²⁶Al in the d5/2–s1/2 shell model with a Gaussian force, spin 0

²⁶Al is modelled as five protons and five neutrons outside an inert ¹⁶O core, in the finite basis of the orbits 0d5/2 and 1s1/2 at ε = 0 and 0.9 MeV. They interact only through the force v exp(−r₁₂²/(0.8 b)²), for oscillator orbitals of length b, with v = −48, −32, 16 and 80 MeV in triplet-even, singlet-even, triplet-odd and singlet-odd states. Bound E, the lowest of the 19 levels with spin I = 0.

Bounds are rounded outwards (lower ones down, upper ones up). Gaps come from the printed numbers.

Diagonal elements of the interaction V, in MeV:
d5/2–d5/2, J = 0…5: −1.64, 0.02, −0.29, −0.71, −0.10, −2.24
d5/2–s1/2, J = 2, 3: 0.20, −2.08 (T = 0) and −0.70, 0.34 (T = 1)
s1/2–s1/2, J = 0, 1: −1.65, −2.47
Between J = 0 pairs in d5/2, s1/2, V ≈ [−1.64, −0.61; −0.61, −1.65].

Average over all determinants of protons (d5/2)⁵, neutrons (d5/2)⁵. Pair counts times means of the unrounded V, isospin 0 then 1, are (175/12)·(−1.4052) + (365/12)·(−0.2681) for d5/2–d5/2. With Σε = 0, this centroid, taken without regard to spin, is −28.65.

H is the sum over 45 pairs of V + (ε₁ + ε₂)/9, whose lowest eigenvalues, with their (J, T), are at least −2.453 (3, 0), −2.427 (1, 0), −2.241 (5, 0) and −2.156 (0, 1). So E ≥ 45·(−2.453) ≥ −110.39. By Yang's bound one pair state holds at most 10·8/(2·16) = 5/2 pairs, so filling the multiplets gives E ≥ (35/2)·(−2.453) + (15/2)·(−2.427) + 20·(−2.241) ≥ −105.95.

Minimizing ⟨H⟩ over two-body density matrices that obey necessary conditions gives a lower bound. Coupled to good angular momentum, the matrix has 16 entries, with ⟨I²⟩ = 0. D, Q and G require ⟨O†O⟩ ≥ 0 for O = aa, a†a† and a†a, and T1 and T2 require ⟨O†O + OO†⟩ ≥ 0 for a†a†a† and a†a†a, in blocks labelled by the rank and isospin of O. Where a row's optimum clearly violates a block not yet imposed, one is named.
conditions | blocks, largest size | E ≥ | gap | violated eigenvalue | time
D | 8, 2 | −109.33 | 2511% | G(0, 1): −16 | 9 ms
DQ | 16, 2 | −51.48 | 639% | G(0, 1): −1.1 | 20 ms
DG | 20, 3 | −38.56 | 221% | Q(3, 0): −0.25 | 20 ms
DQG | 28, 3 | −36.97 | 169% | T2(3/2, 1/2): −0.13 | 20 ms
+T1 | 40, 6 | −36.88 | 166% | T2(3/2, 1/2): −0.13 | 40 ms
+T2 | 55, 18 | −34.10 | 76% | – | 70 ms
From above, diagonalization (388 states, 30 ms) gives −31.74. So −34.10 ≤ E ≤ −31.74 MeV, with the lower bound from the +T2 row, whose own certificate isn't printed. Gaps to that upper bound are shares of 3.09 MeV, the trial state's gain below the centroid.

In the trial state, the DQG certificate's squares make up its gap of 5.23 MeV (G 95%, Q 5%). Of its 12 G blocks, these matter most. Listed, from unrounded values, are the lowest eigenvalue at the DQ optimum, the MeV lost if the block is dropped, its squares' value in the trial state, and the main transitions in its leading square (where that is well determined).
block | eigenvalue | loss | value | transitions
(0, 1) | −1.06 | 5.4 | 1.41 | 81% d5/2→d5/2, 19% s1/2→s1/2
(1, 1) | −0.24 | 1.4 | 1.64 | 52% s1/2→s1/2, 48% d5/2→d5/2
(3, 1) | −0.30 | 1.0 | 1.55 | 43% d5/2→d5/2, 29% d5/2→s1/2, 28% s1/2→d5/2
(3, 0) | −0.22 | 0.51 | 0.18 | 90% d5/2→d5/2, 5% d5/2→s1/2, 5% s1/2→d5/2
(1, 0) | −0.66 | 0.34 | 0.04 | –
(2, 0) | 0.06 | 0.064 | 0.09 | 51% d5/2→s1/2, 49% s1/2→d5/2
(5, 0) | 0.02 | 0.020 | 0.08 | 100% d5/2→d5/2

The orbits' occupations (uncertified), and the number of pairs in the fullest J = 0 isotriplet:
optimum | d5/2 | s1/2 | pairs
DQ | 8.05 | 1.95 | 3.74
DQG | 7.46 | 2.54 | 3.75
+T1 | 7.36 | 2.64 | 3.73
+T2 | 7.60 | 2.40 | 3.04
diagonalization | 7.23 | 2.77 | 2.84

The lowest level of each of these spins, with the same H, has these two lower bounds and upper bound:
I | DQG | +T2 | E ≤
0 | −36.97 | −34.10 | −31.74
1 | −36.95 | −34.07 | −31.18
2 | −36.88 | −33.94 | −30.93
3 | −36.76 | −33.72 | −31.73
4 | −36.58 | −33.41 | −31.49
5 | −36.34 | −32.98 | −31.61
6 | −36.02 | −32.43 | −30.57
These figures can't order I = 1, 2, 3, 4, 5 or 6 against I = 0.